Young-diagram inequalities for an SU(3) strip with five sites and one heptagon per cell

For each n ∈ ℤ, the sites aₙ, bₙ, cₙ, dₙ and fₙ have three states (colours), P swaps two sites, and

H = Σₙ [P(aₙ, bₙ) + P(fₙ, cₙ₊₁) + P(aₙ, cₙ) + P(bₙ, dₙ) + P(dₙ, fₙ) + P(cₙ, aₙ₊₁)].

Bound the ground-state energy per cell, e, in exact rationals.

Bounds and percentage ranges are rounded outwards (lower ends down, upper ends up), but values after ≈ are rounded to the nearest. The gap and percentages come from the printed bounds.

Averaged over n, let x = ⟨P(aₙ, bₙ) + P(fₙ, cₙ₊₁)⟩/2, y = ⟨P(aₙ, cₙ)⟩, z = ⟨P(bₙ, dₙ) + P(dₙ, fₙ)⟩/2 and u = ⟨P(cₙ, aₙ₊₁)⟩, so that e = 2x + y + 2z + u. A block here is two groups of sites, with one coupling inside each and one between them. The sum P(A) of all swaps in a group equals Σ(column − row) over the boxes of its Young diagram, which has at most three rows and is written by row lengths. The swaps across are P(A; B) = P(A ∪ B) − P(A) − P(B), and α⊗β → γ gives the diagrams of A, B and A ∪ B. A block's lowest level, averaged over its images under the lattice's symmetries, is a linear inequality on the means, and a linear program combines these.

Single bonds give x ≥ −1, y ≥ −1, z ≥ −1 and u ≥ −1, so e ≥ −2 − 1 − 2 − 1 = −6. Such blocks of three gain nothing in x, y, z and u alone.

Blocks of four sites:
- P(c₁, b₂, c₂; a₂) is least for [21]⊗[1] → [211], at −2 − 0 = −2, so x + y + u ≥ −2 (the last optimum had −3).
Then e = x + (x + y + u) + 2z ≥ −1 − 2 − 2 = −5. An optimal point is x = −1, y = −1, z = −1, u = 0. Such blocks of five or six gain nothing in x, y, z and u alone.

Bring in the uncoupled p = ⟨P(aₙ, dₙ) + P(dₙ, cₙ₊₁)⟩/2, which must cancel in the end:
- 2P(a₁, d₁; b₁) − P(a₁, d₁) is least for [11]⊗[1] → [111], at 2(−3 + 1) − (−1) = −3, tied with [2]⊗[1] → [21], so 2x + 2z − p ≥ −3.
- P(a₁, b₁, f₁; d₁) is least for [21]⊗[1] → [211], at −2 − 0 = −2, so 2z + p ≥ −2.
Then e = (x + y + u) + (1/2)(2x + 2z − p) + (1/2)(2z + p) ≥ −2 − 3/2 − 1 = −9/2 = −4.5. An optimal point is x = −1/2, y = −1, z = −1, u = −1/2, p = 0.

Bring in the uncoupled q = ⟨P(bₙ, fₙ)⟩, which must cancel in the end:
- P(c₁, b₂, c₂, d₂; a₂) is least for [22]⊗[1] → [221], at −2 − 0 = −2, tied with [31]⊗[1] → [311], so x + y + u + p ≥ −2.
- P(a₁, f₁; b₁, d₁) is least for [11]⊗[2] → [211], at −2 + 1 − 1 = −2, tied with [2]⊗[11] → [211] and [2]⊗[2] → [22], so x + z + p + q ≥ −2.
- 2P(b₁, f₁; d₁) − P(b₁, f₁) is least for [11]⊗[1] → [111], at 2(−3 + 1) − (−1) = −3, tied with [2]⊗[1] → [21], so 4z − q ≥ −3.
Then e = (7/8)(x + y + u) + (1/8)(x + y + u + p) + (3/8)(2x + 2z − p) + (1/4)(x + z + p + q) + (1/4)(4z − q) ≥ −7/4 − 1/4 − 9/8 − 1/2 − 3/4 = −35/8 = −4.375. An optimal point is x = −5/8, y = −1, z = −7/8, u = −3/8, p = 0, q = −1/2.

All two-group blocks of up to six among seven consecutive sites (ordered a₁, b₁, c₁, d₁, f₁, a₂, …), with 19 unknowns, give e ≥ −264/61 ≈ −4.3279 from 10 inequalities, a separate certificate that is not printed. The uncoupled p and q were picked with hindsight, by trying subsets of the means in this program's certificate.

From above, take products of antisymmetrized blocks. A swap is −1 inside one, and between blocks its mean is the chance of equal colours. Periods of 1 and 2 cells were searched.
- Single sites, repeated every cell: give colour 1 to a₁, d₁, colour 2 to b₁, c₁ and colour 3 to f₁. Then x = 0, y = 0, z = 0 and u = 0, so e ≤ 0.
- Pairs, repeated every two cells: antisymmetrize a₁c₁ in colours {1, 2}, b₁d₁ in colours {1, 3}, f₁c₂ in colours {2, 3}, a₂b₂ in colours {1, 3} and d₂f₂ in colours {2, 3}. Then x = (2×1/4 − 2×1)/4 = −3/8, y = (−1 + 1/4)/2 = −3/8, z = (2×1/4 − 2×1)/4 = −3/8 and u = 1/4, so e ≤ −13/8 = −1.625.
- Up to three sites, repeated every two cells: antisymmetrize a₁c₁ in colours {1, 2}, b₁d₁f₁ in a singlet, a₂c₂ in colours {1, 3} and b₂d₂f₂ in a singlet. Then x = 1/3, y = −1, z = −1 and u = 1/4, so e ≤ −25/12 ≈ −2.0833.

Numerically, weighted clusters of 9 sites certify e ≥ −3.874 (0.2 s for the best cluster tried), and a matrix-product state of bond dimension 32 certifies e ≤ −3.335 (4 s). The gap between the rational bounds −264/61 (from all two-group blocks) and −25/12 is 2.24, about 42% of the best upper bound's depth below the infinite-temperature energy of 2. By the numerical bounds, the rational lower bound's own error is 20 to 45% of that gap.

The matrix-product state has x = −0.597, y = −0.279, z = −0.718, u = −0.427, p = 0.098 and q = −0.030 (uncertified).

With coupling J on the u bonds, e = 2x + y + 2z + Ju. Leaving out the uncoupled pairs, the inequalities above give:

J | optimal x, y, z, u | e ≥
0 to 1 | −1, −1, −1, 0 | −5
1 to 4 | −1, 0, −1, −1 | −4 − J